The hyperfine ground state of a metal ion with 8 nuclei

A spin 3/2, S₁, has H = Σ A S₁·I (model values, MHz) with 1 × ⁵⁹Co (I = 7/2, A = 12), 6 × ¹H (I = 1/2, A = 4) and 1 × ¹⁹F (I = 1/2, A = 1). Bound the lowest energy E₀.

Bounds are rounded outwards (lower ones down, upper ones up), term by term in the sums for δ. Errors come from the printed bounds.

E₀ is at least the sum of the minima of H's parts, and for spins a ≤ b a dot product lies between −a(b+1) and ab. Nucleus by nucleus, E₀ ≥ −12×(3/2)×(7/2 + 1) − 6×4×(1/2)×(3/2 + 1) − 1×(1/2)×(3/2 + 1) = −112.25.

Call the groups' total spins S₂ to S₄. A star of bonds has no sign problem, so by Perron–Frobenius the ground state has each at its largest size, K = 7/2 for S₂, 6×1/2 = 3 for S₃ and 1/2 for S₄. Lieb–Mattis gives its total spin, S = |7/2 + 3 + 1/2 − 3/2| = 11/2. The collinear state gives E₀ ≤ −(3/2)×(12×7/2 + 4×3 + 1×1/2) = −81.75, and group by group E₀ ≥ −12×(3/2)×(7/2 + 1) − 4×(3/2)×(3 + 1) − 1×(1/2)×(3/2 + 1) = −106.25.

Slice the couplings into nested layers, each with one coupling to a sum of spins S(…):
  8 S₁·S₂ ≥ −8×(3/2)×(7/2 + 1) = −54
  3 S₁·S(2,3) ≥ −3×(3/2)×(13/2 + 1) = −33.75
  S₁·S(2,3,4) ≥ −1×(3/2)×(7 + 1) = −12
So E₀ ≥ −99.75.

Split S₁ into 3 spins 1/2, and minimize each alone. For spin 1/2 and A > 0 the ground state has every group up and the central spin down, mixed with single flip-flops. Its energy is −ΣAK/2 − δ, where the secular equation reads δ = Σ A²K/(2ΣAK + 2δ − A). Here 2ΣAK = 109 and A²K = 12²×7/2 = 504, 4²×3 = 48, 1²×1/2 = 0.5. The right side falls with δ, so upper and lower bounds alternate, starting from half the largest A:
  δ ≤ 6 gives δ ≥ 504/109 + 48/117 + 0.5/120 ≥ 4.623 + 0.41 + 0.004 = 5.037
  δ ≥ 5.037 gives δ ≤ 504/107.074 + 48/115.074 + 0.5/118.074 ≤ 4.708 + 0.418 + 0.005 = 5.131
  δ ≤ 5.131 gives δ ≥ 504/107.262 + 48/115.262 + 0.5/118.262 ≥ 4.6987 + 0.4164 + 0.0042 = 5.1193
  δ ≥ 5.1193 gives δ ≤ 504/107.2386 + 48/115.2386 + 0.5/118.2386 ≤ 4.6999 + 0.4166 + 0.0043 = 5.1208
So E₀ ≥ −3×(109/4 + 5.1208) = −97.1124.

From above, couple spins of sizes a and b to c (a ⊗ b → c), step by step. In a coupled state Sᵢ acts as gᵢS(X) (projection theorem), with g = 1 at first. Joining X to Y adds the energy G times the product S(X)·S(Y), where G = Σ A gᵢgⱼ over the bonds between them:
  Align S(2,3) to 13/2: g = 6/13 for spin 3 and 7/13 for spin 7/2.
  S₁ with S(2,3), 3/2 ⊗ 13/2 → 5: product (30 − 3.75 − 48.75)/2 = −11.25, G = 12×(7/13) + 4×(6/13) = 108/13, energy −1215/13; g scales by (3.75 − 11.25)/30 = −1/4 and 5/4.
  S(1,2,3) with S₄, 5 ⊗ 1/2 → 11/2: product (35.75 − 30 − 0.75)/2 = 2.5, G = 1×(−1/4) = −0.25, energy −0.625.
So E₀ ≤ −1215/13 − 0.625 = −9785/104, with S = 11/2.

Diagonalizing 16 states certifies −96.749 ≤ E₀ ≤ −96.748 MHz. Measured from the upper end, and relative to the 14.998 that it gains below the collinear state, the errors are 103% for nuclei, 63% for groups, 20% for layers, 2.4% for δ and 18% for the coupled state. At total Sᶻ = 11/2, ⟨Sᶻ⟩ ≈ −1.199 for S₁, 3.230 for S₂, 2.969 for S₃ and 0.500 for S₄.